Magnetization steps of spins 1/2 on a polyhedron of 8 triangles and 10 quadrilaterals

All 16 sites have spin s = 1/2. H = Σ J Sᵢ·Sⱼ over 32 bonds:
J = 1 on the path 1–2–…–16, 1–4, 1–9, 2–8, 3–7, 5–7, 5–9, 5–12, 6–13, 6–14, 7–16, 8–10, 8–16, 9–12, 10–15, 11–13, 11–15, 14–16
Bound the lowest energy E(S) of each total spin. With M the total Sᶻ, which M are provably the ground state's in H − hM?

Bounds on E(S) are rounded outwards (lower ones down, upper ones up), and the largest ε is rounded up. Gaps, steps and percentages come from the printed numbers.

The polarized state has E(8) = 32×0.25 = 8. A magnon Σ uᵢS⁻ᵢ lowers this by ε if εuᵢ = Σⱼ J sⱼ(uᵢ − uⱼ). Here Σⱼ J sⱼ is 1.5 on {1,2,3,4}, 2.5 on {5,7,8,9} and 2 on {6,10…16}, which leads to ε(ε − 1)²(ε − 2)(ε − 3)(ε² − 6ε + 17/2)(ε³ − 5ε² + (13/2)ε − 2)(ε³ − 7ε² + (31/2)ε − 43/4)² = 0. The largest ε is the top root of ε² − 6ε + 17/2, just under 3.7072. Magnons are bosons whose hard cores and SᶻSᶻ repulsion (J > 0) only raise the energy, so E(8 − k) ≥ 8 − 3.7072k, and ε is the saturation field.

For S = 3, split H − (16/9)M into solvable pieces, whose minima add up to a lower bound. S(A) sums the spins on the sites A, and a ⊗ b → c gives the sizes of two spins and of their sum. M′ is a piece's own M:
  (5/9) S₁·S₉ − (5/9)M′ is least at 1/2 ⊗ 1/2 → 0: (5/9)×(−3/4) − (5/9)×0 = −5/12; likewise S₂·S₈, S₃·S₇ and S₄·S₅
  (2/9) S₅·S(6,12) − (1/3)M′ is least at 1/2 ⊗ 1 → 1/2: (2/9)×(−1) − (1/3)×(1/2) = −7/18; likewise S₇·S(6,16), S₈·S(10,16) and S₉·S(10,12)
  (7/18) S(5,6,7)² − (2/9)M′ is least at spin 1/2: (7/18)×(3/4) − (2/9)×(1/2) = 13/72; likewise S(5,9,12)², S(7,8,16)² and S(8,9,10)²
  (1/2) S(6,13,14)² − (8/9)M′ is least at spin 1/2: (1/2)×(3/4) − (8/9)×(1/2) = −5/72; likewise S(10,11,15)², S(11,12,13)² and S(14,15,16)²
  (7/9) S(1,3)·S(2,4) − (7/9)M′ is least at 1 ⊗ 1 → 0: (7/9)×(−2) − (7/9)×0 = −14/9
  (2/9) S(1,5)·S(4,9) − (2/9)M′ is least at 1 ⊗ 1 → 0: (2/9)×(−2) − (2/9)×0 = −4/9; likewise S(1,8)·S(2,9), S(2,7)·S(3,8) and S(3,5)·S(4,7)
Bonds in several pieces get their full J: 7/9 + 2/9 = 1 on 1–2, 5–6, 5–7; 5/9 + 2×2/9 = 1 on 1–9 (and bonds equivalent by symmetry). The pieces' fields total 7/9 + 5/9 + 2×2/9 = 16/9 on 1, 2, 3, 4; 5/9 + 1/3 + 4×2/9 = 16/9 on 5, 7, 8, 9; 8/9 + 2×1/3 + 2/9 = 16/9 on 6, 10, 12, 16; 2×8/9 = 16/9 on 11, 13, 14, 15. Subtract the squares' s(s+1) terms, 8. The sum is −4×5/12 − 4×7/18 + 4×13/72 − 4×5/72 − 14/9 − 4×4/9 − 8 = −127/9, so at M = S, E(S) ≥ −127/9 + (16/9)S.

A moment bound minimizes ⟨H⟩ requiring only ⟨O†O⟩ ≥ 0 for spin polynomials O of a given degree, and that S² acts as S(S+1) in the moments used. From degree 2 it also uses two facts about a sector's lowest state: ⟨[H, Sᵢ·Sⱼ×Sₖ]⟩ = 0, and ⟨[O, [H, O]]⟩ ≥ 0 for O = Σ c Sᵢ·Sⱼ. At S = 3 the sizes are 23 (<0.1 s) and 772 (2 s) moments. Certified bounds on E(S), with the pieces retuned for each S:
S | multiplets | magnons ≥ | pieces ≥ | degree 1 ≥ | degree 2 ≥ | trial ≤
7 | 15 | 4.292 | 4.000 | −4.461 | 4.280 | 4.293
6 | 104 | 0.585 | 0.400 | −7.240 | 0.953 | 1.246
5 | 440 | −3.122 | −2.875 | −9.583 | −1.976 | −1.715
4 | 1260 | −6.829 | −5.875 | −11.490 | −4.414 | −3.949
3 | 2548 | −10.536 | −8.778 | −12.963 | −6.337 | −5.988
2 | 3640 | −14.244 | −10.000 | −13.999 | −7.688 | −7.335
1 | 3432 | −17.951 | −10.000 | −14.597 | −8.396 | −7.880
0 | 1430 | −21.658 | −10.000 | −14.660 | −8.613 | −8.153

Relative to the spectrum's width, about 8 + 8.153 = 16.153, the worst gaps to the trial energies are 84% for magnons (at S = 0), 17% for pieces (at S = 3), 54% for degree 1 (at S = 7) and 3.2% for degree 2 (at S = 1).

M = S is lowest wherever its trial energy − hS is below the lower bound − hS′ of every other spin S′. That proves these steps below saturation:
  M = 7 between h = 4.293 − 0.953 = 3.34 and 8 − 4.293 = 3.707
This, at 7/8 of the full M, spans 9.9% of the saturation field. The table leaves M = 0, 1, 2, 3, 4, 5 and 6 undecided.